Zero-point isotope shift between ²⁷Al¹⁰B⁺ and ²⁷Al¹¹B⁺

The ²Π state of ²⁷Al¹⁰B⁺, not rotating and with electron spin ignored, is modelled in cm⁻¹ on the whole line by

H = −9.23348 d²/dx² + V, V = 2458y² + 30y³ + 40y⁴ − 50y⁵, y = 1 − e⁻ˣ < 1.

Here x = 2(r − 2.358) for a bond length r in Å, and the reduced mass 7.30283 u gives the kinetic coefficient K = 9.23348. V was fitted to CCSD(T)/def2-TZVPP energies from 2.12 to 2.91 Å (rms error 2 cm⁻¹ about its unrounded minimum) and made to keep a single well outside that range; the rounded numbers define H.

For ²⁷Al¹¹B⁺ (reduced mass 7.81894 u) V is the same and K = 8.624. With E(K) the lowest eigenvalue, bound Δ = E(9.23348) − E(8.624), and the rms spread of r in ²⁷Al¹⁰B⁺. All claims are about this model, not about experiment.

Bounds, including derived ones and any figure marked "at least", are rounded outwards (lower ones down, upper ones up). Percentages of Δ come from the printed bounds, and ⟨V⟩ is the printed upper bound less the kinetic energy.

Sturm's theorem gives V ≥ 2458.5(y + 0.00024)² − 0.092, a Morse curve, so at each K used below

E(K) ≥ 1.00024√(2458.5K) − K/4 − 0.092.

This is 148.302 for ²⁷Al¹⁰B⁺ and 143.396 for ²⁷Al¹¹B⁺. The state exp(−px − be⁻ˣ) has kinetic energy Kp/2. For ²⁷Al¹⁰B⁺, p = 15.84 and b = 16.34 give 73.129162 and ⟨V⟩ ≈ 75.359258, so E ≤ 148.488420, with energy variance 0.1852. For ²⁷Al¹¹B⁺, p = 16.4 and b = 16.9 give 70.716800 and ⟨V⟩ ≈ 72.857365, so E ≤ 143.574165, with energy variance 0.1733. From V ≥ 2460y² − 1, the next levels are at least 430.3 and 416.5. Temple's inequality subtracts 0.1852/281.81 and 0.1733/272.93, leaving the lower bounds 148.487762 and 143.573529.

Subtracting gives 4.72 ≤ Δ ≤ 5.10 with the Morse bound. But H is linear in K, so E(K) is concave, and the slope Δ/0.60948 lies between those of chords reaching a distance h further out on either side, to fictitious masses. Errors in E are then multiplied by 0.60948/h, while curvature costs more as h grows. With h = 1, the Morse formula gives E(10.23348) ≥ 156.003 and E(7.624) ≥ 134.942, so

(156.003 − 148.48842)/1 ≤ Δ/0.60948 ≤ (143.574165 − 134.942)/1, or 4.57 ≤ Δ ≤ 5.27.

The table repeats this with three grades of bound on E, each also calculated at the fictitious masses. The last multiplies the trial state by a sextic in y (5 ms per mass), which gives [148.4880441, 148.4880443] and [143.5737656, 143.5737657] for the two real ones.

Δ from | Morse | Temple | Temple, 7 functions
subtraction | [4.72, 5.10] | [4.9135, 4.9149] | [4.9142784, 4.9142787]
h = 4 | [4.3, 5.9] | [4.3, 5.8] | [4.3, 5.8]
h = 1 | [4.57, 5.27] | [4.70, 5.17] | [4.70, 5.17]
h = 0.3 | [4.40, 5.41] | [4.78, 5.05] | [4.78, 5.05]
h = 0.09 | [3.5, 6.3] | [4.80, 5.03] | [4.81, 5.02]
h = 0.02 | [−1, 11] | [4.80, 5.03] | [4.82, 5.01]

With the Morse bound, subtraction (7.7% of Δ) beats the best chords (14%, at h = 1). With Temple's, subtraction (0.028% of Δ) beats the best chords (4.7%, at h = 0.09). With 7 functions, subtraction (6.1×10⁻⁶% of Δ) beats the best chords (3.9%, at h = 0.02). The table's best ends give 4.9142784 ≤ Δ ≤ 4.9142787 cm⁻¹. The harmonic rule √2458·(√9.23348 − √8.624) = 5.05695 is too high by at least 0.14; less the Morse term 0.60948/4 it is 4.90458, too low by at least 0.0096.

The slope dE/dK is ⟨−d²/dx²⟩. Chords to K = 9.23348 ± 0.009, with 11 functions, put it between 7.9218 and 7.9259, so Heisenberg's inequality gives Var x ≥ 1/(4·7.9259). In the other direction, the sum rule Σₙ(Eₙ − E₀)|x₀ₙ|² = 9.23348 gives Var x ≤ 9.23348/(E₁ − E₀). From V ≥ 2470(y + 0.0007)² − 2, E₂ ≥ 695, and Lehmann's method with 10 functions proves E₁ − E₀ ≥ 283.523. Dividing by the scale 2 Å⁻¹, the rms spread of r in ²⁷Al¹⁰B⁺ lies in [8.88, 9.03] pm. A grid solution has 8.95 pm, with 3.2% of the sum rule beyond n = 1 (both uncertified). The harmonic value 8.753 pm is too low by at least 0.12 pm.

Gaps and ratios use the printed bounds unless stated. Intermediate decimals and uncertified values are each rounded from full precision.